Two biased qubits with antisymmetric exchange, and one mode with longitudinal coupling

With Pauli matrices X, Y, Z and an untruncated oscillator a, in units of a's quantum,
H = 0.5(X₁ + Z₁ + X₂ + Z₂) − 0.5(X₁Z₂ − Z₁X₂) + a†a + 0.8Z₁(a + a†).
Bound the ground energy E from below, by sums of squares and by constraints on the ground state's moments.

Bounds are rounded outwards (lower ones down, upper ones up). Gaps and percentages come from the printed numbers, unless stated otherwise.

H is real. A Ritz state with up to 10 quanta gives E ≤ −2.03619347, which is S ≈ 0.304 below the uncoupled level at −1.732. Dropping the square A†A with A = 0.8Z₁ + a leaves −0.64 + 0.5(X₁ + Z₁ + X₂ + Z₂) − 0.5(X₁Z₂ − Z₁X₂), so E ≥ −2.3721, a gap of 1.1 S.

Any other squares A†A may be dropped too, if what remains acts on the qubits alone. Letting A combine a, a† and qubit operators of the same symmetry gives −2.0712, closing 90% of that gap. Further terms in A, the best pair first, with the runners-up in brackets:
X₁a and X₁a†: −2.0487, 96% closed (in their place, the pair with X₁Z₂a would reach about −2.0487 and that with X₁X₂a −2.0554).
iY₁Z₂a and iY₁Z₂a†: −2.0392, 99% closed (in their place, the pair with Z₁Z₂a would reach about −2.0392 and that with iY₁a −2.0410).

Pruned and rounded, such a certificate is H = R + Σ Qᵢⱼvᵢ†vⱼ, with Q positive semidefinite and given by its lower triangle:
v = (X₁, iY₁, Z₁, iY₂, iY₁Z₂, a, a†, X₁a, X₁a†),
Q = [0.074; −0.073, 0.361; −0.098, 0.353, 0.599; −0.026, 0.066, 0.081, 0.017; 0.056, −0.078, −0.14, −0.025, 0.055; 0.046, 0.106, 0.416, 0.02, −0.039, 0.611; −0.046, 0.068, 0.092, 0.02, −0.039, −0.003, 0.033; −0.037, −0.224, −0.051, −0.018, −0.033, 0.026, 0.01, 0.331; 0.037, −0.068, −0.089, −0.018, 0.033, −0.01, −0.026, 0.003, 0.025].
Expanding reproduces H's terms with oscillators, for example:
Z₁a: 0.224 + 0.068 + 0.416 + 0.092 = 0.8
a†a: 0.611 + 0.033 + 0.331 + 0.025 = 1
a: −0.037 + 0.037 = 0
X₁a: 0.046 − 0.046 = 0
iY₁a: −0.106 + 0.068 − 0.051 + 0.089 = 0
iY₂a: −0.02 + 0.02 = 0
iX₁Y₂a: 0.018 − 0.018 = 0
iY₁Z₂a: 0.039 − 0.039 = 0
Z₁Z₂a: 0.033 − 0.033 = 0
a²: −0.003 + 0.003 = 0
What remains is R = −1.164 − 0.154X₁ + 0.354Z₁ + 0.5X₂ + 0.656Z₂ − 0.22X₁Z₂ − 0.132Y₁Y₂ + 0.5Z₁X₂ + 0.112Z₁Z₂, whose lowest eigenvalue gives E ≥ −2.074. This short version closes 89% of the first gap.

Allowing every A that is linear in the oscillator is the same as minimizing ⟨H⟩ over moments of degree 2 with all ⟨A†A⟩ ≥ 0, and gives −2.0391. An eigenstate also has ⟨[H, O]⟩ = 0, which that optimum violates. Of the most violated cases, these four gain most, with shares from unrounded bounds:
[H, Z₁Z₂a²] = −1.6Z₂a + i(Y₁a² − Y₂a²) − i(Y₁Z₂a² + Z₁Y₂a²) − 2Z₁Z₂a² has the mean 0.054. Imposed alone, it closes 13% of what is left.
[H, X₁a] = 0.8iY₁ − X₁a + iY₁a + iY₁X₂a + 1.6i(Y₁a² + Y₁a†a) has the mean 0.030. Imposed alone, it closes 8.9% of what is left.
[H, X₁Z₂a] = 0.8iY₁Z₂ − i(X₁Y₂a − Y₁Z₂a) − X₁Z₂a + 1.6i(Y₁Z₂a² + Y₁Z₂a†a) has the mean −0.030. Imposed alone, it closes 8.9% of what is left.
[H, Z₁Z₂a] = −0.8Z₂ + i(Y₁a − Y₂a) − i(Y₁Z₂a + Z₁Y₂a) − Z₁Z₂a has the mean −0.018. Imposed alone, it closes 6.0% of what is left.
A ground state has ⟨O†[H, O]⟩ ≥ 0 as well, since O cannot lower its energy. One case limits the fourth moment:
O = a²: ⟨1.6Z₁a†²a + 2a†²a²⟩ ≤ 0.

In the table O runs over the products whose commutator fits the degree, and ⟨Oᵢ†[H, Oⱼ]⟩ is a positive matrix.
constraints | moments | lower bound | gap/S | time
degree 2: squares | 51 | −2.0391 | 0.0096 | 20 ms
and [H, O] | 51 | −2.03661 | 0.0014 | 20 ms
and O†[H, O] | 51 | −2.036209* | 5.1e-5 | 70 ms
degree 4: squares alone | 125 | −2.0391 | 0.0096 | 70 ms
and O†[H, O] for O = a² | 125 | −2.036270 | 2.5e-4 | 50 ms
and [H, O] | 125 | −2.036216 | 7.4e-5 | 50 ms
and O†[H, O] | 125 | −2.03619351* | 1.3e-7 | 0.2 s
*Proved, but the solver was too inaccurate to tell whether these constraints give more.
Squares of degree 4 alone gain nothing, as their quartic terms cannot cancel. The solver's residuals are bounded with the ground state's ‖aᵏψ‖ ≤ 0.8ᵏ, which follows from taking those powers for O. Maximizing ⟨H⟩ under the last row's constraints gives E ≤ −2.0361934 with no trial state.

With ⟨H⟩ held below the Ritz bound, the sixth row encloses these moments of the equal mixture of ground states:
moment | first row's optimum (uncertified) | proved
⟨X₁⟩ | −0.681 | [−0.6836, −0.6834]
⟨Z₁⟩ | −0.491 | [−0.5051, −0.5046]
⟨X₂⟩ | −0.165 | [−0.1585, −0.1582]
⟨Z₂⟩ | −0.937 | [−0.9397, −0.9396]
⟨X₁Z₂⟩ | 0.681 | [0.6834, 0.6836]
⟨Z₁X₂⟩ | −0.165 | [−0.1585, −0.1582]
⟨Z₁a⟩ | −0.476 | [−0.4661, −0.4659]
⟨a²⟩ | 0.381 | [0.3727, 0.3729]
⟨a†a⟩ | 0.282 | [0.2734, 0.2737]